A donor in a flat parabolic wire

The confinement has ω_x = 1. In effective atomic units and without spin, H = ½p² + ½x² − 1/r. Enclose E, the second level with even parity under x → −x and odd parity under y → −y, in the 2D continuum.

Bounds, including intermediate ones, are rounded outwards (lower ones down, upper ones up), and each ε up to which W ≥ 0 is proved is rounded down. Gaps and percentages come from the printed numbers.

Expanded, H = H₀ − 1/r with H₀ = ½p² + ½x². Its normal modes have Ω = 1 along x, and motion along y is free. So its spectrum in the sector starts at E₀ = 0.5.

Dropping the harmonic terms leaves the Coulomb level n = 5/2, so E ≥ −2/25. Giving 0.24p² to the attraction puts its level n = 5/2 at −0.08/0.48. Then H₀ − 0.24p² starts at 0.5·√0.52 ≥ 0.3605. Together, E ≥ 0.1938.

To prove E ≥ ε, show that H − ε has at most one negative eigenvalue. For a share t of the kinetic energy, write H − ε = [t(p² + λ²)/2 − 1/r] + W. The bracket is diagonal in the Sturmians, which are Coulomb functions with the common exponent λ and ⟨1/r⟩ = 1. Its entries are tλn − 1, with n = radial nodes + |m| + ½, so only the first few are negative. If W ≥ 0, then W ≥ WP(PWP)⁻¹PW for any projector P (Aronszajn), and with P on a few Sturmians that leaves a finite matrix. For one function φ, with w = ⟨s, Wφ⟩ on each Sturmian s, the determinant changes sign, so that one negative eigenvalue is lifted, if ⟨φ, Wφ⟩ + Σw²/(tλn − 1) < 0. Sturmians left out of a table have w = 0.

Take t = 0.47, λ = 0.8 and ε = 0.21. Then H₀ − 0.235p² starts at 0.5·√0.53 ≥ 0.36400. That is at least ε + tλ²/2 = 0.3604, so W ≥ 0. For the single Sturmian φ with n, abs(m) = 5/2, 1,
  Wφ = [1.06/r − 0.53 + ½x²]φ.
The table has each operator's element between s and φ at λ = 1. By scaling, w is their sum with the weights −0.53/0.8 = −0.6625 and 0.5/0.8³ ≈ 0.97656, plus 1.06 for s = φ.
s (n, abs(m)) | overlap | x² | w | tλn − 1 | w²/(tλn − 1)
3/2, 1 | −√3/2 | −15√3/8 | −2.598 | −0.436 | −15.48
5/2, 1 | 5/2 | 75/8 | 8.559 | −0.06 | −1221
7/2, 1 | −√2 | −135√2/16 | −10.72 | 0.316 | 363.7
7/2, 3 | 0 | −35√30/16 | −11.70 | 0.316 | 433.2
9/2, 1 | 0 | 21√30/16 | 7.020 | 0.692 | 71.21
9/2, 3 | 0 | 13√210/16 | 11.50 | 0.692 | 191.1
11/2, 1 | 0 | −3√5/4 | −1.638 | 1.068 | 2.512
11/2, 3 | 0 | −√210/4 | −3.538 | 1.068 | 11.72
The last column and ⟨φ, Wφ⟩ = 8.559 add up to −150 < 0. That lifts one of the two negative eigenvalues, so E ≥ 0.21.

Now P takes all Sturmians with n ≤ N. The upper bound is Rayleigh–Ritz's in the same shells, with its own λ, and both are checked in interval arithmetic.
N | functions | λ | t | lower | upper | gap/binding | seconds, given λ
5/2 | 2 | 1.3 | 0.22 | 0.25 | 1.8 | 15 | 0.01
7/2 | 4 | 1 | 0.28 | 0.28 | 1.00 | 6.8 | 0.01
11/2 | 9 | 1.2 | 0.18 | 0.323 | 0.65 | 3.1 | 0.01
15/2 | 16 | 1.5 | 0.11 | 0.347 | 0.53 | 1.7 | 0.01
21/2 | 30 | 1.5 | 0.097 | 0.362 | 0.469 | 1.0 | 0.01
29/2 | 56 | 1.5 | 0.092 | 0.372 | 0.422 | 0.47 | 0.02
41/2 | 110 | 2 | 0.052 | 0.380 | 0.4009 | 0.20 | 0.03
57/2 | 210 | 2.5 | 0.0326 | 0.3898 | 0.3953 | 0.052 | 0.1
81/2 | 420 | 2.5 | 0.031 | 0.39359 | 0.39425 | 0.0062 | 0.3
103/2 | 676 | 3 | 0.022 | 0.394127 | 0.394191 | 6.0e-4 | 1
The binding energy obeys 0.105809 ≤ E₀ − E ≤ 0.105873, and relative gaps use its lower end. The earlier lower bounds fall short of the best upper one by 448% (free atom), 189% (shared kinetic energy) and 174% (one-function projection). For a host like InP (mass 0.08, permittivity 12.5) the energy unit is 13.9 meV, so this level lies about 1.47 meV below E₀.

Keeping only the lowest angular momenta, at N = 57/2 and the same λ, with t searched afresh:
max abs(m) | its weight in ψ at N = 103/2 (uncertified) | lower | upper
1 | 0.3693 | 0.14 | 1.5
3 | 0.2452 | 0.27 | 0.85
5 | 0.1651 | 0.324 | 0.63
7 | 0.0990 | 0.353 | 0.53
9 | 0.0558 | 0.361 | 0.469

At N = 57/2 and λ = 2.5, a small t leaves more Sturmians with tλn < 1, and a large t makes W ≥ 0 fail sooner:
t | 1/(tλ) | W ≥ 0 is proved up to ε = | lower
0.003 | 133 | 0.4898 | none found
0.008 | 50.0 | 0.4729 | none found
0.02 | 20.0 | 0.4324 | 0.336
0.0326 | 12.3 | 0.3899 | 0.3898
0.065 | 6.15 | 0.2803 | 0.280

The best Ritz function's moments (uncertified) are ⟨1/r⟩ ≈ 0.198, ⟨x²⟩ ≈ 0.493 and ⟨y²⟩ ≈ 57.5.

Other levels, bounded the same way:
sector | level | lower | upper | level − E ≥ | ≤
even in x, even in y | 1 | −1.91609 | −1.91606 | −2.31029 | −2.31018
odd in x, even in y | 1 | 0.77046 | 0.77047 | 0.37626 | 0.37635
odd in x, odd in y | 1 | 1.23367 | 1.23368 | 0.83947 | 0.83956
even in x, odd in y | 1 | 0.14656 | 0.14659 | −0.24764 | −0.24753

Varying a factor on the confining frequencies:
factor | E₀ | binding at least | at most
0.3 | 0.15 | 0.09750 | 0.09751
0.7 | 0.35 | 0.10336 | 0.10346
1 | 0.5 | 0.10580 | 0.10588
1.4 | 0.7 | 0.1077 | 0.1103